Gap of a valence-bond solid of spins 5/2 and 3

An infinite chain repeats the sites A, B, C, of spins 5/2, 5/2, 3. H = Σhᵢ has 4P(4) + 4P(5) on AB, P(7/2) + P(9/2) + P(11/2) on BC and 2P(7/2) + 2P(9/2) + 2P(11/2) on CA, where P(J) projects two neighbours on total spin J. Bound the bulk gap Δ.

All bounds are rounded outwards (lower ones down, upper ones up). The percentage width comes from the printed bounds, as does the percentage after “at least”, which is rounded down.

The ground state Ω has n = 2, 3, 3 spin-½ singlets on AB, BC, CA, which caps J at 3, 5/2, 5/2, and is unique by the AKLT argument. With x = Sᵢ·Sᵢ₊₁:
AB: J = 0, 1, 2, 3, 4, 5 has x = −35/4, −31/4, −23/4, −11/4, 5/4, 25/4, so h = −(4x + 35)(4x + 31)(4x + 23)(4x + 11)(8x − 55)/7257600
BC: J = 1/2, 3/2, 5/2, 7/2, 9/2, 11/2 has x = −10, −17/2, −6, −5/2, 2, 15/2, so h = (x + 10)(2x + 17)(x + 6)(8x² − 86x + 215)/151200
CA: J = 1/2, 3/2, 5/2, 7/2, 9/2, 11/2 has x = −10, −17/2, −6, −5/2, 2, 15/2, so h = (x + 10)(2x + 17)(x + 6)(8x² − 86x + 215)/75600

Upper bounds. The single mode ΣuᵢSᵢᶻΩ is orthogonal to Ω. Sᵢᶻ raises a bond's total spin J by at most 1, so the bond costs K|uᵢ − uᵢ₊₁|², with K the product of the top J's probability, the mean squared matrix element and the first penalty. Correlations are ⟨SᵢᶻSⱼᶻ⟩ = (Sᵢ+1)(Sⱼ+1)/3 times −n/(n+2) for each bond between.
bond | J: probability | squared element | K | −n/(n+2)
AB | 0: 1/8, 1: 63/200, 2: 7/20, 3: 21/100 | 3 → 4: 20/21 | 4/5 | −1/2
BC | 1/2: 1/3, 3/2: 32/75, 5/2: 6/25 | 5/2 → 7/2: 10/7 | 12/35 | −3/5
CA | 1/2: 1/3, 3/2: 32/75, 5/2: 6/25 | 5/2 → 7/2: 10/7 | 24/35 | −3/5
For uᵢ = (−1)ⁱ a cell has energy 256/35 and squared norm 5512/123, so Δ ≤ 0.164. Multiplying uᵢ by 1, −3, −4 on A, B, C changes these to 916/35 and 25192/123, so Δ ≤ 0.128. Optimizing a plane wave that alters Ω's matrix-product tensors on 1, 2 sites (29, 164 parameters, 0.1 s) gives Δ ≤ 0.128, 0.0944 at a phase per cell of π. On 1 site, waves with Sᶻ = 0, 1, 2 give 0.128, 0.128, 0.456.

On three sites the penalized spins of the two bonds overlap by 6j symbols. The lowest sectors of h₁ + h₂ with several states in which both bonds can be penalized:
sites | total spin | bond spins | overlaps | least nonzero level
ABC | 2 | 4,5 × 7/2,9/2 | [[13√2/42,√22/42], [√33/63,√3/126]] | 7203E⁴ − 72030E³ + 231574E² − 257495E + 90750 = 0, E = 0.7393
ABC | 3 | 4,5 × 7/2,9/2,11/2 | [[4√11/21,19√55/462,√66/154], [2√66/63,5√330/1386,√11/462]] | (E − 1)(21609E⁴ − 216090E³ + 664195E² − 619850E + 150645) = 0, E = 0.3781
ABC | 4 | 4,5 × 7/2,9/2,11/2 | [[4/7,25√11/154,√6006/462], [2√26/21,5√286/462,1/√924]] | (E − 1)(21609E⁴ − 216090E³ + 634011E² − 468930E + 39325) = 0, E = 0.09589
ABC | 5 | 4,5 × 7/2,9/2,11/2 | [[√26/42,25√154/462,√66/22], [√39/9,5√231/198,1/√99]] | (E − 1)(E − 5)(441E² − 2205E + 1339) = 0, E = 0.7073
BCA | 1 | 7/2 × 7/2 | [[2/7]] | 6/7
BCA | 2 | 7/2,9/2 × 7/2,9/2 | [[38/63,4√11/63], [4√11/63,5/126]] | 4802E⁴ − 28812E³ + 58065E² − 44541E + 10494 = 0, E = 0.4247
BCA | 3 | 7/2,9/2,11/2 × 7/2,9/2,11/2 | [[37/63,2√5/9,√6/21], [2√5/9,239/1386,√30/231], [√6/21,√30/231,1/462]] | 0.09105
BCA | 4 | 7/2,9/2,11/2 × 7/2,9/2,11/2 | [[1/21,46√11/231,√6006/231], [46√11/231,191/462,√546/231], [√6006/231,√546/231,1/66]] | 0.5877
CAB | 2 | 7/2,9/2 × 4,5 | [[13√2/42,√33/63], [√22/42,√3/126]] | 7203E⁴ − 86436E³ + 362306E² − 617988E + 363000 = 0, E = 1.357
CAB | 3 | 7/2,9/2,11/2 × 4,5 | [[4√11/21,2√66/63], [19√55/462,5√330/1386], [√66/154,√11/462]] | 0.6537
CAB | 4 | 7/2,9/2,11/2 × 4,5 | [[4/7,2√26/21], [25√11/154,5√286/462], [√6006/462,1/√924]] | 0.1611
CAB | 5 | 7/2,9/2,11/2 × 4,5 | [[√26/42,√39/9], [25√154/462,5√231/198], [√66/22,1/√99]] | (E − 2)(E − 6)(441E² − 2646E + 2678) = 0, E = (63 − √1291)/21
Over all sectors, listed or not, the nonzero levels are at least 0.0958 on ABC; 0.091 on BCA; 0.161 on CAB. As H² ≥ Σ(hᵢ + hᵢ₊₁)² − Σhᵢ², and h² is at most its largest weight times h, H² ≥ γH holds with γ, set by AB, equal to 0.161 + 0.0958 − 4, which is not positive.

Lower bounds. Let εₘ be the least nonzero level of m consecutive terms with open ends. Terms more than 1 apart commute, so their products are ≥ 0, and ‖h‖ ≤ 4. Squaring the block and adding its translates, as Knabe did, then gives Δ ≥ (mεₘ − 4)/(m − 1), which no length below makes positive. More flexibly, a semidefinite program makes Σᵢⱼhᵢhⱼ/(m − |i − j|) − γΣhᵢ/m + Y⊗1 − 1⊗Y ≥ 0 on the block, where Y acts on the excited states of m − 1 terms, within each total spin. Over all translates Y cancels and only distant products are missing, so H² ≥ γH and Δ ≥ γ.
m | largest matrix | εₘ ≥ | its total spin and sites | unknowns in Y | γ | seconds
2 | 6 | 0.0910 | 3, BCA | 8 | fails (≈ −1.6) | 0.1
3 | 28 | 0.0772 | 3/2, ABCA | 195 | fails (≈ −0.18) | 0.5
4 | 141 | 0.0948 | 4, ABCAB | 5154 | 0.0472 | 36

What mattered at m = 4. Each version of that inequality is limited by a worst block state (uncertified), whose products at distance 0, 1, … add up to about the best γ, in units of its energy. With Y = 0 it has 3, 23, 53, 21% of its energy on successive terms, whereas Y forces equal shares, on average over where the block starts.
version | % of its energy in the leading parts of h | products by distance | γ
Y = 0 | CA(7/2): 39, AB(4): 19, BC(7/2): 19, CA(9/2): 13, the rest: 10 | 2.248, −2.989, 0.301, 0.003 | none
no products beyond distance 1 | CA(7/2): 26, BC(7/2): 25, AB(4): 20, CA(9/2): 12, the rest: 17 | 2.179, −2.670 | none
full | BC(7/2): 45, CA(7/2): 26, AB(4): 14, BC(9/2): 6, the rest: 9 | 1.8121, −2.0315, 0.2550, 0.0117 | 0.0472

So 0.0472 ≤ Δ ≤ 0.0944, a width of 50% of the upper bound. The bound from the best explicit u above is too high by at least 35%.